Casimir inequalities for the spin-1 Heisenberg strip of corner-sharing triangles with pendant spins

Each cell n ∈ ℤ has spins aₙ, bₙ and cₙ of length 1 (ħ = 1), and

H = Σₙ [2 (aₙ·bₙ + bₙ·aₙ₊₁) + 3 aₙ·aₙ₊₁ + bₙ·cₙ].

Bound the ground-state energy per cell, e, in exact rationals by adding angular momenta.

Bounds and percentage ranges are rounded outwards (lower ends down, upper ends up), but a fraction's decimal after ≈ is rounded to the nearest. The gap and percentages come from the printed bounds.

Averaged over n, let x = ⟨aₙ·bₙ + bₙ·aₙ₊₁⟩/2, y = ⟨aₙ·aₙ₊₁⟩ and z = ⟨bₙ·cₙ⟩, so that e = 4x + 3y + z. A block here is two groups of spins, with one coupling inside each and one between them. The pairs in a group of total length A add up to [A(A + 1) − Σs(s + 1)]/2, and groups of lengths A ≥ B have a scalar product in [−B(A + 1), AB]. A block's lowest level, averaged over its images under the lattice's symmetries, is a linear inequality on the means, and a linear program combines these.

Single bonds give x ≥ −2, y ≥ −2 and z ≥ −2, so e ≥ −8 − 6 − 2 = −16.

Blocks of three spins:
- With a₁ + a₂ of length 0, 1 or 2, b₁·(a₁ + a₂) + 2 a₁·a₂ is at least 0 − 4 = −4, −2 − 2 = −4 or −3 + 2 = −1, so x + y ≥ −2 (the last optimum had −4).
- (a₁ + b₁ + a₂)² ≥ 0 puts its three pairs' sum at or above (0 − 3×2)/2, so 2x + y ≥ −3 (was −6).
Then e = 2(x + y) + (2x + y) + z ≥ −4 − 3 − 2 = −9. An optimal point is x = −1, y = −1, z = −2. Such blocks of four, five or six gain nothing in x, y and z alone.

Bring in the uncoupled p = ⟨aₙ·cₙ + cₙ·aₙ₊₁⟩/2, which must cancel in the end:
- With a₁ + c₁ + a₂ of length 0, 1, 2 or 3, 2 b₁·(a₁ + c₁ + a₂) + a₁·c₁ + a₁·a₂ + c₁·a₂ is at least 0 − 3 = −3, −4 − 2 = −6, −6 + 0 = −6 or −8 + 3 = −5, so 4x + y + 2z + 2p ≥ −6.
- With a₁ + a₂ of length 0, 1 or 2, −c₁·(a₁ + a₂) + a₁·a₂ is at least 0 − 2 = −2, −1 − 1 = −2 or −2 + 1 = −1, so y − 2p ≥ −2.
Then e = 2(x + y) + (1/2)(4x + y + 2z + 2p) + (1/2)(y − 2p) ≥ −4 − 3 − 1 = −8. An optimal point is x = −1/2, y = −3/2, z = −3/2, p = 1/4.

Bring in the uncoupled q = ⟨bₙ·bₙ₊₁⟩, r = ⟨aₙ·bₙ₊₁ + bₙ·aₙ₊₂⟩/2 and t = ⟨aₙ·aₙ₊₂⟩, which must cancel in the end:
- With a₁ + b₁ + b₂ + a₃ of length 0, 1, 2, 3 or 4, 3 a₂·(a₁ + b₁ + b₂ + a₃) + a₁·b₁ + a₁·b₂ + a₁·a₃ + b₁·b₂ + b₁·a₃ + b₂·a₃ is at least −4, −9, −10, −10 or −9, so 8x + 6y + q + 2r + t ≥ −10.
- With a₁ + b₁ + a₃ of length 0, 1, 2 or 3, 3 a₂·(a₁ + b₁ + a₃) + a₁·b₁ + a₁·a₃ + b₁·a₃ is at least 0 − 3 = −3, −6 − 2 = −8, −9 + 0 = −9 or −12 + 3 = −9, so 4x + 6y + r + t ≥ −9.
- With a₁ + b₁ and b₂ + a₃ of lengths (0, 0), (0, 1), (0, 2), (1, 0), (1, 1), (1, 2), (2, 0), (2, 1) or (2, 2), −3 (a₁ + b₁)·(b₂ + a₃) + a₁·b₁ + 3 b₂·a₃ is at least −8, −5, 1, −7, −7, −4, −5, −8 or −8, so 4x − 3q − 6r − 3t ≥ −8.
- With a₁ + b₁ of length 0, 1 or 2, −2 a₃·(a₁ + b₁) + a₁·b₁ is at least 0 − 2 = −2, −2 − 1 = −3 or −4 + 1 = −3, so x − 2r − 2t ≥ −3.
Then e = (1/2)(4x + y + 2z + 2p) + (3/29)(8x + 6y + q + 2r + t) + (20/87)(4x + 6y + r + t) + (1/29)(4x − 3q − 6r − 3t) + (10/87)(x − 2r − 2t) + (1/2)(y − 2p) ≥ −3 − 30/29 − 60/29 − 8/29 − 10/29 − 1 = −224/29 ≈ −7.7241. An optimal point is x = −13/29, y = −41/29, z = −49/29, p = 17/58, q = 5/29, r = 18/29, t = 19/29.

All two-group blocks of up to six among seven consecutive spins (ordered a₁, b₁, c₁, a₂, …), with 13 unknowns, stay at −224/29. The uncoupled p, q, r and t were picked with hindsight, by trying subsets of the means in this program's certificate.

From above, take products of blocks in which two groups at full length are coupled to their least total spin. The projection theorem gives the moments, and a bond between blocks has their product. Periods of 1, 2 and 3 cells were searched.
- Single spins, repeated every two cells: point a₁, c₁, b₂ up and b₁, a₂, c₂ down. Then x = (−2×1 + 2×1)/4 = 0, y = −1 and z = −1, so e ≤ −4.
- Pairs, repeated every two cells: couple b₁ with c₁ to a singlet, so that ⟨b₁·c₁⟩ = −2; likewise b₂ with c₂; point a₁ up and a₂ down. Then x = 0, y = −1 and z = −2, so e ≤ −5.
- Up to five spins, repeated every two cells: couple a₁ + b₂ (spin 2) with a₂ + c₂ (spin 2) to a singlet, so that, for example, ⟨a₁·a₂⟩ = −3/2; couple b₁ with c₁ to a singlet, so that ⟨b₁·c₁⟩ = −2. Then x = (3×0 − 3/2)/4 = −3/8, y = (−3/2 + 0)/2 = −3/4 and z = (−2 − 3/2)/2 = −7/4, so e ≤ −11/2 = −5.5.

Numerically, locally translation-invariant density matrices on 7 spins certify e ≥ −7.109 (0.9 s for the best cluster tried), and a matrix-product state of bond dimension 32 certifies e ≤ −6.775 (2 s). The gap between the rational bounds −224/29 and −11/2 is 2.22, about 33% of |e| ≈ 6.775. By the numerical bounds, the rational lower bound's own error is 27 to 43% of that gap.

The matrix-product state has x = −0.3567, y = −1.1688, z = −1.8419, p = 0.2845, q = −0.0650, r = 0.3109 and t = 0.4792 (uncertified). Its excess over −224/29, which includes its own error, is the sum of each inequality's slack times its multiplier:

inequality | slack | multiplier | product
4x + y + 2z + 2p ≥ −6 | 0.2896 | 1/2 | 0.1448
8x + 6y + q + 2r + t ≥ −10 | 1.1696 | 3/29 | 0.1210
4x + 6y + r + t ≥ −9 | 1.3505 | 20/87 | 0.3105
4x − 3q − 6r − 3t ≥ −8 | 3.4652 | 1/29 | 0.1195
x − 2r − 2t ≥ −3 | 1.0631 | 10/87 | 0.1222
y − 2p ≥ −2 | 0.2622 | 1/2 | 0.1311

These products, from the rounded means, add up to 0.9491.